Matching powers in a factorization for a linear rotor in an axial field

(a) A linear rotor has H = L² + V with V = 6 cos θ − 2 cos²θ − 9 cos³θ − 9 cos⁴θ, in units of its rotational constant. E₀ is its lowest energy. Choose the factorization so as to cancel as much of V as possible. Does it give E₀ exactly?
(b) As in (a), with V = 8 cos θ − (15/4) cos²θ − 12 cos³θ − 9 cos⁴θ.
(c) As in (a), with V = 12 cos θ − (35/4) cos²θ − 18 cos³θ − 9 cos⁴θ.

Bounds are rounded outwards (lower ones down, upper ones up). Gaps and percentages come from the rounded numbers as printed.

(a) The ground state has no node, so work among functions of θ alone. Here ∇²ψ = ψ″ + ψ′ cot θ, with weight sin θ. With c = cos θ ∈ [−1, 1], V = −9c⁴ − 9c³ − 2c² + 6c.

For real W(θ), integrating ‖ψ′ + Wψ‖² by parts gives H = A†A + U, with A = d/dθ + W and U = V + div W − W², where div W = W′ + W cot θ. As A†A ≥ 0, E₀ ≥ inf U, and a number lies under U if the difference can be written with no negative term. Take W = (ac + b) sin θ, and cancel the coefficients in U of
  c⁴: a² − 9 = 0, take a = 3
  c³: 2ab − 9 = 6b − 9 = 0, so b = 3/2

With W = (3c + 3/2) sin θ,
  div W = 9c² + 3c − 3 and W² = −9c⁴ − 9c³ + 27c²/4 + 9c + 9/4
  U = c²/4 − 21/4
  U + 21/4 = c²/4 ≥ 0
so E₀ ≥ −21/4 = −5.25, though not with equality, as U isn't constant.

It pays to cancel less. For W = (63c/20 + 13/10) sin θ,
  div W = 189c²/20 + 13c/5 − 63/20 and W² = −3969c⁴/400 − 819c³/100 + 3293c²/400 + 819c/100 + 169/100
  U = 369c⁴/400 − 81c³/100 − 313c²/400 + 41c/100 − 121/25
  U + 128/25 = (369/400)(c² − 18c/41 − 1/2)² + (c + 1)(351/8200 − 31c/820) + 431/65600 ≥ 0
so E₀ ≥ −128/25 = −5.12.

Upper bound. The mean energy of any trial state is at least E₀. Take ψ = 1 − 4c, so that ψ′ = 4 sin θ. Averaging over the normalized measure, ⟨cⁿ⁺²⟩/⟨cⁿ⟩ = (n + 1)/(n + 3) and odd moments vanish, so ⟨c²⟩ = 1/3, ⟨c⁴⟩ = 1/5 and ⟨c⁶⟩ = 1/7. Then
  norm = ⟨16c² − 8c + 1⟩ = 16/3 + 1 = 19/3
  kinetic = ⟨−16c² + 16⟩ = −16/3 + 16 = 32/3
  potential = ⟨−144c⁶ − 72c⁵ + 31c⁴ + 103c³ − 50c² + 6c⟩ = −144/7 + 31/5 − 50/3 = −3259/105
and E₀ ≤ (32/3 − 3259/105)/(19/3) = −2139/665 < −3.21.

So −5.12 ≤ E₀ ≤ −3.21, a gap of 21% of the zero-point energy (8.94). Numerically (uncertified) E₀ ≈ −5.059. On the same scale the lower bounds −5.25 and −5.12 miss it by 2.1% and 0.68%, and the upper by 21%.

(b) With c = cos θ ∈ [−1, 1], V = −9c⁴ − 12c³ − 15c²/4 + 8c.

Take W = (ac + b) sin θ, and cancel the coefficients in U of
  c⁴: a² − 9 = 0, take a = 3
  c³: 2ab − 12 = 6b − 12 = 0, so b = 2

With W = (3c + 2) sin θ,
  div W = 9c² + 4c − 3 and W² = −9c⁴ − 12c³ + 5c² + 12c + 4
  U = c²/4 − 7
  U + 7 = c²/4 ≥ 0
so E₀ ≥ −7, though not with equality, as U isn't constant.

It pays to cancel less. For W = (46c/15 + 19/10) sin θ,
  div W = 46c²/5 + 19c/5 − 46/15 and W² = −2116c⁴/225 − 874c³/75 + 1043c²/180 + 874c/75 + 361/100
  U = 91c⁴/225 − 26c³/75 − 31c²/90 + 11c/75 − 2003/300
  U + 341/50 = (91/225)(c² − 3c/7 − 1/2)² + (1 − c)(c/70 + 43/1050) + 2/1575 ≥ 0
so E₀ ≥ −341/50 = −6.82.

Upper bound. Take ψ = 1 − 5c, so that ψ′ = 5 sin θ. Averaging over the normalized measure, ⟨cⁿ⁺²⟩/⟨cⁿ⟩ = (n + 1)/(n + 3) and odd moments vanish, so ⟨c²⟩ = 1/3, ⟨c⁴⟩ = 1/5 and ⟨c⁶⟩ = 1/7. Then
  norm = ⟨25c² − 10c + 1⟩ = 25/3 + 1 = 28/3
  kinetic = ⟨−25c² + 25⟩ = −25/3 + 25 = 50/3
  potential = ⟨−225c⁶ − 210c⁵ + 69c⁴/4 + 451c³/2 − 335c²/4 + 8c⟩ = −225/7 + 69/20 − 335/12 = −5944/105
and E₀ ≤ (50/3 − 5944/105)/(28/3) = −2097/490 < −4.27.

So −6.82 ≤ E₀ ≤ −4.27, a gap of 26% of the zero-point energy (9.95). Numerically (uncertified) E₀ ≈ −6.802. On the same scale the lower bounds −7.00 and −6.82 miss it by 2.0% and 0.18%, and the upper by 25%.

(c) With c = cos θ ∈ [−1, 1], V = −9c⁴ − 18c³ − 35c²/4 + 12c.

Take W = (ac + b) sin θ, and cancel the coefficients in U of
  c⁴: a² − 9 = 0, take a = 3
  c³: 2ab − 18 = 6b − 18 = 0, so b = 3

With W = (3c + 3) sin θ,
  div W = 9c² + 6c − 3 and W² = −9c⁴ − 18c³ + 18c + 9
  U = c²/4 − 12
  U + 12 = c²/4 ≥ 0
so E₀ ≥ −12, though not with equality, as U isn't constant.

It pays to cancel less. For W = (121c/40 + 59/20) sin θ,
  div W = 363c²/40 + 59c/10 − 121/40 and W² = −14641c⁴/1600 − 7139c³/400 + 717c²/1600 + 7139c/400 + 3481/400
  U = 241c⁴/1600 − 61c³/400 − 197c²/1600 + 21c/400 − 4691/400
  U + 59/5 = (1 − c)[(c + 1/2)²(61/400 − 241c/1600) + (13c/1280 + 11/320)] ≥ 0
so E₀ ≥ −59/5 = −11.8.

Upper bound. Take ψ = 1 − 7c, so that ψ′ = 7 sin θ. Averaging over the normalized measure, ⟨cⁿ⁺²⟩/⟨cⁿ⟩ = (n + 1)/(n + 3) and odd moments vanish, so ⟨c²⟩ = 1/3, ⟨c⁴⟩ = 1/5 and ⟨c⁶⟩ = 1/7. Then
  norm = ⟨49c² − 14c + 1⟩ = 49/3 + 1 = 52/3
  kinetic = ⟨−49c² + 49⟩ = −49/3 + 49 = 98/3
  potential = ⟨−441c⁶ − 756c⁵ − 743c⁴/4 + 1385c³/2 − 707c²/4 + 12c⟩ = −63 − 743/20 − 707/12 = −2386/15
and E₀ ≤ (98/3 − 2386/15)/(52/3) = −474/65 < −7.29.

So −11.80 ≤ E₀ ≤ −7.29, a gap of 38% of the zero-point energy (12.0). Numerically (uncertified) E₀ ≈ −11.792. On the same scale the lower bounds −12.00 and −11.80 miss it by 1.7% and 0.067%, and the upper by 38%.